Bounding an observable with 2-RDM conditions: 8 electrons in 6 orbitals of [CH₂=CH···H···OCH₃]⁻ with H1 1.31 Å from C2 and 1.19 Å from O

The reacting complex [CH₂=CH···H···OCH₃]⁻, with H1 1.31 Å from C2 and 1.19 Å from O, in a straight line. Bond lengths in Å: C2–C3 1.32. We keep 8 electrons in 6 localized RHF/6-31G orbitals, and freeze the other 26. Filled in the mean field: 1 = σ(H1–O), 2 = p(O), 3 = σ(H1–C2), 4 = π(C2–C3). Empty: 5 = π*(C2–C3), 6 = σ*(C2–H1–O).

H = Σ h_pq E_pq + ½ Σ (pq|rs)(E_pq E_rs − δ_qr E_ps), where E_pq = a_p†a_q + b_p†b_q, and a and b annihilate up and down electrons. Our bounds are for this finite model, defined by these rounded integrals, with h_pq = h_qp, (pq|rs) = (qp|rs) = (rs|pq) and all others zero. Repulsion integrals under 2 were replaced by their mean field. All energies are in millihartree.
h11 = −3695, h22 = −3064, h33 = −2861, h44 = −2050, h55 = −1932, h66 = −2425, h13 = −179, h16 = −177, h24 = −13, h25 = 32, h36 = 169, h45 = −300
(11|11) = 842, (11|22) = 664, (11|33) = 352, (11|44) = 200, (11|55) = 220, (11|66) = 570, (22|22) = 732, (22|33) = 267, (22|44) = 171, (22|55) = 183, (22|66) = 427, (33|33) = 636, (33|44) = 362, (33|55) = 435, (33|66) = 547, (44|44) = 446, (44|55) = 455, (44|66) = 294, (55|55) = 506, (55|66) = 345, (66|66) = 658
(12|12) = 67, (13|13) = 14, (16|16) = 115, (26|26) = 13, (34|34) = 18, (35|35) = 36, (36|36) = 115, (45|45) = 132, (46|46) = 5, (56|56) = 12
(11|13) = 14, (11|16) = 129, (11|25) = −16, (11|36) = −108, (11|45) = 37, (22|13) = −5, (22|16) = 138, (22|24) = −3, (22|25) = −21, (22|36) = −71, (22|45) = 25, (33|13) = 12, (33|16) = −83, (33|24) = 4, (33|25) = 5, (33|36) = 48, (33|45) = 111, (44|13) = −8, (44|16) = −35, (44|25) = 7, (44|36) = 61, (44|45) = −23, (55|13) = −11, (55|16) = −44, (55|25) = 8, (55|36) = 86, (55|45) = 24, (66|13) = 37, (66|16) = −47, (66|24) = 3, (66|25) = −3, (66|36) = −71, (66|45) = 81
(12|15) = −2, (12|23) = −2, (12|26) = 23, (12|34) = 3, (12|35) = 4, (13|16) = −25, (13|36) = −31, (13|45) = −3, (14|34) = −2, (14|35) = −3, (14|56) = −2, (15|34) = −3, (15|35) = −4, (15|46) = −2, (15|56) = −3, (16|24) = −2, (16|25) = −8, (16|36) = 5, (16|45) = −15, (23|26) = −2, (23|34) = 2, (23|35) = 2, (24|45) = 3, (25|36) = 3, (34|35) = 24, (34|46) = 8, (34|56) = 12, (35|46) = 12, (35|56) = 18, (36|45) = 32, (46|56) = 8

We want two-sided bounds on A = m4n6, a charge correlation of π(C2–C3) and σ*(C2–H1–O), in the lowest singlet. Which conditions matter for it? The variational 2-RDM (two-electron reduced density matrix) lower bound, or bootstrap, is a semidefinite program. Its unknowns are the one- and two-body moments (expectation values), and it minimizes ⟨H⟩ under conditions that the true state meets. The moments that it finds, the minimizer, need not be those of any state. They can be taken real, and averaged over spin rotations and the changes of orbitals' signs that leave H unchanged. We start with the sum rules ⟨N⟩ = 8, ⟨E_pq N⟩ = 8⟨E_pq⟩ and ⟨S²⟩ = 0, and with ⟨O†O⟩ ≥ 0 for every O that removes two electrons (the P condition), adds two (Q) or moves one (G). To bound A, we minimize ⟨A⟩ or ⟨−A⟩ instead, with the ceiling ⟨H⟩ ≤ −12859.05, which is just above the energy of the trial state. At each step we try further conditions, going on to larger ones, up to a limit, if none gains much. We shortlist them by their results, and from that list keep the cheapest that narrows the range at least three quarters as much as the best. Tables also give the gain in the energy bound.

For orbital 1, say, α1 = a1†a1, β1 = b1†b1, α1′ = 1 − α1, n1 = E11, m1 = 2 − n1, S1 is its spin, and z1, s1 and d1 project on zero, single and double occupation. A configuration lists the number of electrons in each orbital. We compare with a trial state, here the lowest singlet eigenvector, at −12859.055. Its main configurations, with their weights rounded down, are 222200 95.6%, 222020 3.3%, 220202 0.33%, 022202 0.20%, 221111 0.16%, 220220 0.10%. Numbers are computed in floating point unless they are called proved. Proved bounds are rounded outwards. Unproved energies and gains can be off by 1 in their last digit, as we round them so that they add up. Working uses the printed numbers, an expectation value given without working uses the unrounded moments, and a 0 may be a small number rounded.

The trial state has ⟨A⟩ = 0.0031. Adding λA to H, made Hermitian, would change its energy by λ⟨A⟩ − ½χλ² to second order, with χ = 0.00698 per hartree. So actual states with a small extra energy g can shift ⟨A⟩ by about √(2χg). P, Q and G bound the energy by −12861.078, which is g = 2.028 below the ceiling, and that suggests a range of ±0.0053. Diagonalizing H + λA for all λ shows that actual singlet states within that g shift it by −0.0030 and +0.0081 at most.

Step 1. The range is 0.0004 to 0.0338, a width of 0.0334. We always look at the end that is further from the trial state's value. Here that is the upper end, the minimizer of ⟨−A⟩. We show a few of the moments, rounded, in units of 10⁻⁴. We mostly pick ones that differ a lot from the trial state's, or that A or a test below depends on.
moment | meaning | trial state | minimizer
d6 | σ*(C2–H1–O) doubly occupied | 58 | 96
m4n6 | holes in π(C2–C3) times electrons in σ*(C2–H1–O) | 31 | 338
n5n6 | electrons in π*(C2–C3) times electrons in σ*(C2–H1–O) | 32 | 370
S4·S6 | spin correlation of π(C2–C3) and σ*(C2–H1–O) | 4 | 15
E54² | a pair from π(C2–C3) to π*(C2–C3) | −3597 | −3655
E61² | a pair from σ(H1–O) to σ*(C2–H1–O) | −924 | −1101
E63² | a pair from σ(H1–C2) to σ*(C2–H1–O) | −1187 | −1546
Against the trial state, the minimizer changes the terms of H that move no electrons by +9.65. Among the others, it saves most on moving a pair from σ(H1–C2) to σ*(C2–H1–O) (−4.13), then a pair from σ(H1–O) to σ*(C2–H1–O) (−2.03).
With K = n5 + n6 electrons excited, ⟨K(K − 1)⟩/⟨K⟩ would be 1 for double excitations alone. It is 1.01 in the trial state and 1.68 in the minimizer, whose excitations come in larger bunches.

To find the numbered tests, we scan thousands of simple inequalities at the minimizer, and pick a few that it breaks, favouring short ones with a large estimated gain.

(1) The spin of π(C2–C3) can couple to σ*(C2–H1–O) only while that holds one electron, and S4·S6 is −¾ in a singlet and ¼ in a triplet. So S4·S6 ≤ ¼ s6.
⟨¼ s6 − S4·S6⟩ = ¼(25) − 15 = −8.75, which is impossible. The trial state gives 1.5.

Erdahl's T1 condition is ⟨O†O + OO†⟩ ≥ 0 for any sum O of products of three annihilators. The three-body terms cancel.
(2) This tests the amplitude for moving a pair from π(C2–C3) to π*(C2–C3) with the T1 operators u = a4b4a6 and v = a5b5a6, writing (u,v) for ⟨u†v + vu†⟩.
(u,u) = ⟨α4β4α6 + α4′β4′α6′⟩ = ⟨α6 + α4′β4′ − α4′α6 − β4′α6⟩ = 108 + 354 − 80 − 90 = 292
(v,v) = ⟨α5β5α6 + α5′β5′α6′⟩ = ⟨1 − α5 − β5 − α6 + α5β5 + α5α6 + β5α6⟩ = 10000 − 389 − 389 − 108 + 368 + 86 + 99 = 9667
(u,v) = ⟨a5†b5†b4a4⟩ = −1827
For O = 5u + v, (O,O) = 25(292) + 9667 + 10(−1827) = −1303, which is impossible. The trial state gives 1354.

T2 is like T1, but for products of a creator followed by two annihilators.
(3) This tests the amplitude for moving a pair from π(C2–C3) to π*(C2–C3) with the T2 operators u = b5†a4a6, v = b6†a4a5 and w = b4†a5a6.
(u,u) = ⟨α4β5′α6 + α4′β5α6′⟩ = ⟨α6 + α4′β5 − α4′α6 − β5α6⟩ = 108 + 357 − 80 − 99 = 286
(v,v) = ⟨α4α5β6′ + α4′α5′β6⟩ = ⟨α5 − α4′α5 + α4′β6 − α5β6⟩ = 389 − 370 + 90 − 99 = 10
(w,w) = ⟨β4′α5α6 + β4α5′α6′⟩ = ⟨1 − β4′ − α5 − α6 + β4′α5 + β4′α6 + α5α6⟩ = 10000 − 371 − 389 − 108 + 357 + 90 + 86 = 9665
(u,v) = ⟨−a6†b6†b5a5⟩ = 0
(u,w) = ⟨−a5†b5†b4a4⟩ = 1827
(v,w) = ⟨a6†b6†b4a4⟩ = 139
For O = 5u + 2v − w, (O,O) = 25(286) + 4(10) + 9665 + 20(0) − 10(1827) − 4(139) = −1971, which is impossible. The trial state gives 1024.

T2′ extends T2 by letting each of its two squares add its own single annihilators, on any of the same orbitals, to O. Braces limit O to some orbitals. Three sets in braces give the orbitals for each of O's three factors. Doublet or quartet limits O to that spin. A triangle inequality says that the probabilities of an occupation pattern on three spin orbitals and of its opposite have a nonnegative sum. The Brillouin conditions are ⟨[H, E_pq]⟩ = 0, which holds in any eigenstate.
A condition's cost is its number of Lagrange multipliers: one for an equation or inequality, and r(r + 1)/2 for each spin block with r rows, which makes 2034 for P, Q and G.
To search for good orbitals for a type of condition, we estimate the gains of many choices for the end that we look at, solve with up to three of the most promising, and list the best for that end. Other candidates may just take the orbitals of a numbered test. In all we solve with 16 conditions, and list 10.
condition | cost | energy gain | least ⟨A⟩ | greatest ⟨A⟩ | width
(2) alone | 1 | 0.000 | 0.0004 | 0.0290 | 0.0286
(1) alone | 1 | 0.025 | 0.0004 | 0.0325 | 0.0321
Brillouin conditions | 15 | 0.000 | 0.0004 | 0.0338 | 0.0334
T1 on {3,4,5} | 37 | 0.033 | 0.0004 | 0.0276 | 0.0272
quartet T2 on {4,5,6} | 45 | 0.067 | 0.0004 | 0.0238 | 0.0234
(3) for every choice of orbitals | 120 | 0.000 | 0.0004 | 0.0254 | 0.0250
T2 on {4,5,6}†{4,5}{5,6} | 276 | 0.067 | 0.0004 | 0.0233 | 0.0229
quartet T2 on {3,4,5,6} | 300 | 0.878 | 0.0006 | 0.0159 | 0.0153
T2′ on {3,6}†{3,4}{5,6} | 336 | 0.167 | 0.0004 | 0.0320 | 0.0316
all triangle inequalities | 440 | 0.001 | 0.0004 | 0.0338 | 0.0334
The Brillouin conditions close 0% of the energy gap, and 0% of the range. We keep quartet T2 on {3,4,5,6}.

Step 2. We look at the upper end, the minimizer of ⟨−A⟩. The unit is now 10⁻⁵.
moment | meaning | trial state | minimizer
m1n6 | holes in σ(H1–O) times electrons in σ*(C2–H1–O) | 918 | 1525
m3n6 | holes in σ(H1–C2) times electrons in σ*(C2–H1–O) | 1624 | 2301
m4n6 | holes in π(C2–C3) times electrons in σ*(C2–H1–O) | 308 | 1590
n5n6 | electrons in π*(C2–C3) times electrons in σ*(C2–H1–O) | 322 | 2179
E63² | a pair from σ(H1–C2) to σ*(C2–H1–O) | −11865 | −13408
⟨K(K − 1)⟩/⟨K⟩ is 1.37, against 1.01 in the trial state.

(4) This tests the amplitude for moving a pair from σ(H1–C2) to σ*(C2–H1–O) with the T2 operators u = b3†a1a6, v = b1†a1a6 and w = b6†a1a3.
(u,u) = ⟨α1β3′α6 + α1′β3α6′⟩ = ⟨α1′ − α1′β3′ − α1′α6 + β3′α6⟩ = 402 − 86 − 393 + 550 = 473
(v,v) = ⟨α1β1′α6 + α1′β1α6′⟩ = ⟨α1′ − α1′β1′ − α1′α6 + β1′α6⟩ = 402 − 298 − 393 + 370 = 81
(w,w) = ⟨α1α3β6′ + α1′α3′β6⟩ = ⟨1 − α1′ − α3′ − β6 + α1′α3′ + α1′β6 + α3′β6⟩ = 100000 − 402 − 686 − 916 + 92 + 370 + 550 = 99008
(u,v) = ⟨b3†b1α1′ − b3†b1α6⟩ = 9 − 96 = −87
(u,w) = ⟨−a6†b6†b3a3⟩ = 6704
(v,w) = ⟨−a6†b6†b1a3⟩ = −199
For O = 15u + 10v − w, (O,O) = 225(473) + 100(81) + 99008 + 300(−87) − 30(6704) − 20(−199) = −9707, which is impossible. The trial state gives 7319.

(5) X = m1 + m3 − n6, or 4 less the electrons in σ(H1–O), σ(H1–C2) and σ*(C2–H1–O), takes integer values, so X² ≥ X.
⟨X⟩ = ⟨m1 + m3 − n6⟩ = 804 + 1372 − 1832 = 344
⟨X²⟩ = ⟨m1 + m3 + n6 + 2 z1 + 2 z3 + 2 d6 + 2 m1m3 − 2 m1n6 − 2 m3n6⟩ = 804 + 1372 + 1832 + 2(298) + 2(546) + 2(777) + 2(357) − 2(1525) − 2(2301) = 312
⟨½X(X − 1)⟩ = ½(312) − ½(344) = −16, which is impossible. The trial state gives 123.

We can ask that a few orbitals have a positive reduced density matrix, with only the electron numbers and spins that the other orbitals can complete. Its higher moments are new unknowns, shared with any other condition on those orbitals.
We solve with 13 conditions, and list 9.
condition | cost | energy gain | least ⟨A⟩ | greatest ⟨A⟩ | width
(4) with any coefficients | 6 | 0.044 | 0.0007 | 0.0157 | 0.0150
Brillouin conditions | 15 | 0.107 | 0.0007 | 0.0153 | 0.0146
T1 on {1,3,6} | 37 | 0.151 | 0.0007 | 0.0154 | 0.0147
density matrix of {1,3,6} | 91 | 0.398 | 0.0009 | 0.0139 | 0.0130
T2 on {1,3,6}†{1}{3,6} | 99 | 0.072 | 0.0007 | 0.0155 | 0.0148
T2′ on {1,3}†{3}{4,5} | 146 | 0.000 | 0.0006 | 0.0159 | 0.0153
quartet T1 | 210 | 0.000 | 0.0006 | 0.0159 | 0.0153
quartet T2 on {1,3,4,6} | 300 | 0.366 | 0.0008 | 0.0147 | 0.0139
all triangle inequalities | 440 | 0.000 | 0.0006 | 0.0159 | 0.0153
We keep the density matrix of {1,3,6}.

Step 3. We look at the upper end, the minimizer of ⟨−A⟩.
moment | meaning | trial state | minimizer
m1m4 | holes in σ(H1–O) times holes in π(C2–C3) | 59 | 694
m4n5 | holes in π(C2–C3) times electrons in π*(C2–C3) | 13753 | 14451
m4n6 | holes in π(C2–C3) times electrons in σ*(C2–H1–O) | 308 | 1388
n5n6 | electrons in π*(C2–C3) times electrons in σ*(C2–H1–O) | 322 | 1828
E61² | a pair from σ(H1–O) to σ*(C2–H1–O) | −9241 | −10317
⟨K(K − 1)⟩/⟨K⟩ is 1.30, against 1.01 in the trial state.

(6) This tests the amplitude for moving two electrons from σ(H1–C2) and π*(C2–C3) to π(C2–C3) and σ*(C2–H1–O) with the T2 operators u = b1†a4a5, v = b3†a3a6 and w = b4†a3a5.
(u,u) = ⟨β1′α4α5 + β1α4′α5′⟩ = ⟨α4′ − β1′α4′ + β1′α5 − α4′α5⟩ = 3663 − 181 + 195 − 3648 = 29
(v,v) = ⟨α3β3′α6 + α3′β3α6′⟩ = ⟨α3′ − α3′β3′ − α3′α6 + β3′α6⟩ = 651 − 501 − 549 + 498 = 99
(w,w) = ⟨α3β4′α5 + α3′β4α5′⟩ = ⟨α3′ − α3′β4′ − α3′α5 + β4′α5⟩ = 651 − 263 − 327 + 3577 = 3638
(u,v) = 0
(u,w) = ⟨−a4†b4†b1a3⟩ = 223
(v,w) = ⟨−a6†b4†b3a5⟩ = 512
For O = 6u + 5v − w, (O,O) = 36(29) + 25(99) + 3638 + 60(0) − 12(223) − 10(512) = −639, which is impossible. The trial state gives 818.

(7) X = n5 − m4, the electrons in π(C2–C3) and π*(C2–C3) less 2, takes integer values, so X² ≥ X.
⟨X⟩ = ⟨n5 − m4⟩ = 7745 − 7327 = 418
⟨X²⟩ = ⟨m4 + n5 + 2 z4 + 2 d5 − 2 m4n5⟩ = 7327 + 7745 + 2(3457) + 2(3647) − 2(14451) = 378
⟨½X(X − 1)⟩ = ½(378) − ½(418) = −20, which is impossible. The trial state gives 117.

We solve with 12 conditions, and list 8.
condition | cost | energy gain | least ⟨A⟩ | greatest ⟨A⟩ | width
(7) alone | 1 | 0.000 | 0.0009 | 0.0139 | 0.0130
(6) with any coefficients | 6 | 0.029 | 0.0009 | 0.0138 | 0.0129
Brillouin conditions | 15 | 0.082 | 0.0009 | 0.0132 | 0.0123
quartet T2 on {1,4,5,6} | 300 | 0.028 | 0.0009 | 0.0134 | 0.0125
T2 on {1,3,4}†{3,4}{5,6} | 378 | 0.074 | 0.0009 | 0.0134 | 0.0125
density matrix of {3,4,5,6} | 507 | 0.548 | 0.0015 | 0.0055 | 0.0040
T2 on {1,4,5,6}†{4,5}{4,5,6} | 606 | 0.003 | 0.0009 | 0.0135 | 0.0126
T1 on {4,5}{3,4,5,6}{1,2,3,4,5} | 925 | 0.169 | 0.0009 | 0.0120 | 0.0111
We keep the density matrix of {3,4,5,6}.

For comparison, we add whole conditions to P, Q and G in place of ours.
condition | cost | energy gap | width | width with the Brillouin conditions too
all of T1 | 2695 | 0.512 | 0.0109 | 0.0109
all of T2′ | 30201 | 0.006 | 0.0011 | 0.0011

For the conditions that we kept, the Lagrange multipliers write A and −A as constants plus terms with nonnegative expectation values (sum-of-squares certificates, too long to print). Rounding them and the trial state, checking in exact arithmetic and rounding the result outwards proves 0.0015 ≤ ⟨A⟩ ≤ 0.0056.